16 free fermions in a polyomino of 14 squares

· A B C D ·
E F G H I J
· K L M N ·

A to N are unit squares. Spinless fermions fill the lowest 16 levels λₙ of the continuum −∇² in their union, which has hard walls. Bound each level and the total energy. Is Weyl's two-term formula a bound?

Bounds are rounded outwards (lower ones down, upper ones up). Gaps and percentages come from the printed numbers.

With area 14, the Li–Yau bound on the sum is 2π×16²/14 ≥ 114.8. Cutting the region into rectangles, and freeing each side that isn't entirely wall, lowers every level. A rectangle's levels are π² times the sum of (half-waves/length)² along x and y:

piece | size | hard on | levels/π²
ABCDFGHIKLMN | 4×3 | bottom, top | 0 + (1/3)² = 1/9; (1/4)² + (1/3)² = 25/144; (1/2)² + (1/3)² = 13/36; 0 + (2/3)² = 4/9; (1/4)² + (2/3)² = 73/144; (3/4)² + (1/3)² = 97/144; (1/2)² + (2/3)² = 25/36; 0 + 1 = 1; (3/4)² + (2/3)² = 145/144; (1/4)² + 1 = 17/16; 1 + (1/3)² = 10/9; (1/2)² + 1 = 5/4; 1 + (2/3)² = 13/9; (3/4)² + 1 = 25/16; too high: (5/4)² + (1/3)² = 241/144
E | 1×1 | left, bottom, top | (1/2)² + 1 = 5/4; too high: (3/2)² + 1 = 13/4
J | 1×1 | right, bottom, top | (1/2)² + 1 = 5/4; too high: (3/2)² + 1 = 13/4

Hard partitions raise every level:

piece | size | levels/π²
ABCDFGHIKLMN | 4×3 | (1/4)² + (1/3)² = 25/144; (1/2)² + (1/3)² = 13/36; (1/4)² + (2/3)² = 73/144; (3/4)² + (1/3)² = 97/144; (1/2)² + (2/3)² = 25/36; (3/4)² + (2/3)² = 145/144; (1/4)² + 1 = 17/16; 1 + (1/3)² = 10/9; (1/2)² + 1 = 5/4; 1 + (2/3)² = 13/9; (3/4)² + 1 = 25/16; (5/4)² + (1/3)² = 241/144; (1/4)² + (4/3)² = 265/144; 1 + 1 = 2; too high: (5/4)² + (2/3)² = 289/144
E, J | 1×1 | 1 + 1 = 2; too high: 1 + 2² = 5

Crouzeix–Raviart levels μₙ on triangles of diameter at most h give 1/λₙ ≤ 1/μₙ + (0.1893h)² (Liu). This proves λ₁₉ ≥ 21.7, which lets the Lehmann–Goerisch method turn 18 piecewise polynomial Ritz functions into lower bounds. Level by level, there are four lower bounds and two upper ones:

n | ≥ cut | ≥ enclosing 6×3 box | ≥ Liu | ≥ Lehmann | ≤ Ritz | ≤ partitioned
1 | 1.09 | 1.37 | 1.64 | 1.64674 | 1.64675 | 1.72
2 | 1.71 | 2.19 | 3.25 | 3.27708 | 3.27710 | 3.57
3 | 3.56 | 3.56 | 4.97 | 4.99452 | 4.99453 | 5.01
4 | 4.38 | 4.66 | 5.82 | 5.89910 | 5.89913 | 6.65
5 | 5.00 | 5.48 | 6.76 | 6.81763 | 6.81765 | 6.86
6 | 6.64 | 5.48 | 9.02 | 9.16963 | 9.16970 | 9.94
7 | 6.85 | 6.85 | 9.74 | 9.85232 | 9.85235 | 10.49
8 | 9.86 | 7.95 | 10.30 | 10.38790 | 10.38795 | 10.97
9 | 9.93 | 8.77 | 12.04 | 12.18270 | 12.18276 | 12.34
10 | 10.48 | 10.14 | 12.05 | 12.24657 | 12.24667 | 14.26
11 | 10.96 | 10.96 | 13.87 | 14.08956 | 14.08964 | 15.43
12 | 12.33 | 10.96 | 14.62 | 14.84182 | 14.84196 | 16.52
13 | 12.33 | 11.24 | 15.36 | 15.59596 | 15.59610 | 18.17
14 | 12.33 | 12.33 | 17.45 | 17.71682 | 17.71709 | 19.74
15 | 14.25 | 14.25 | 17.89 | 18.12865 | 18.13050 | 19.74
16 | 15.42 | 14.25 | 19.12 | 19.50646 | 19.50780 | 19.74

Below, bracketing sums the cut and partitioned columns, and the finer Liu row and the last row sum theirs. The other rows are separate runs. Rows with a polynomial degree use Lehmann–Goerisch and Ritz, on meshes that are plain or graded towards the re-entrant corners. Liu's totals are compared with the last upper bound.

method | size | total ≥ | total ≤ | gap/upper | time
bracketing | 3 and 3 pieces | 137 | 192 | 29% | –
Liu, h = 0.50 | 318 edges | 146.5 | – | 17% | 50 ms
Liu, h = 0.13 | 5304 edges | 173.9 | – | 1.4% | 0.6 s
degree 2 | 95 functions | no bound, as Ritz value 18 is 23.44 | 187.6 | – | 7 ms
degree 3 | 226 functions | 172.3 | 177.4 | 2.9% | 20 ms
degree 3, graded | 634 functions | 173.9 | 176.9 | 1.7% | 70 ms
degree 5, graded | 2976 functions | 176.3534 | 176.3577 | 0.0024% | 0.2 s

With perimeter 18, Weyl's (14λ − 18√λ)/(4π) = n − 1/2 gives 2.47, 3.88, 5.17, 6.39, 7.58, 8.74, 9.87, 11.0, 12.1, 13.2, 14.3, 15.4, 16.4, 17.5, 18.6, 19.6. It is over 0.6% too high for n = 1, 2, 3, 4, 5, 8, 10, 11, 12, 13 and 15 and over 0.6% too low for n = 6, 9 and 14, so it bounds the levels from neither side. Its total is 182.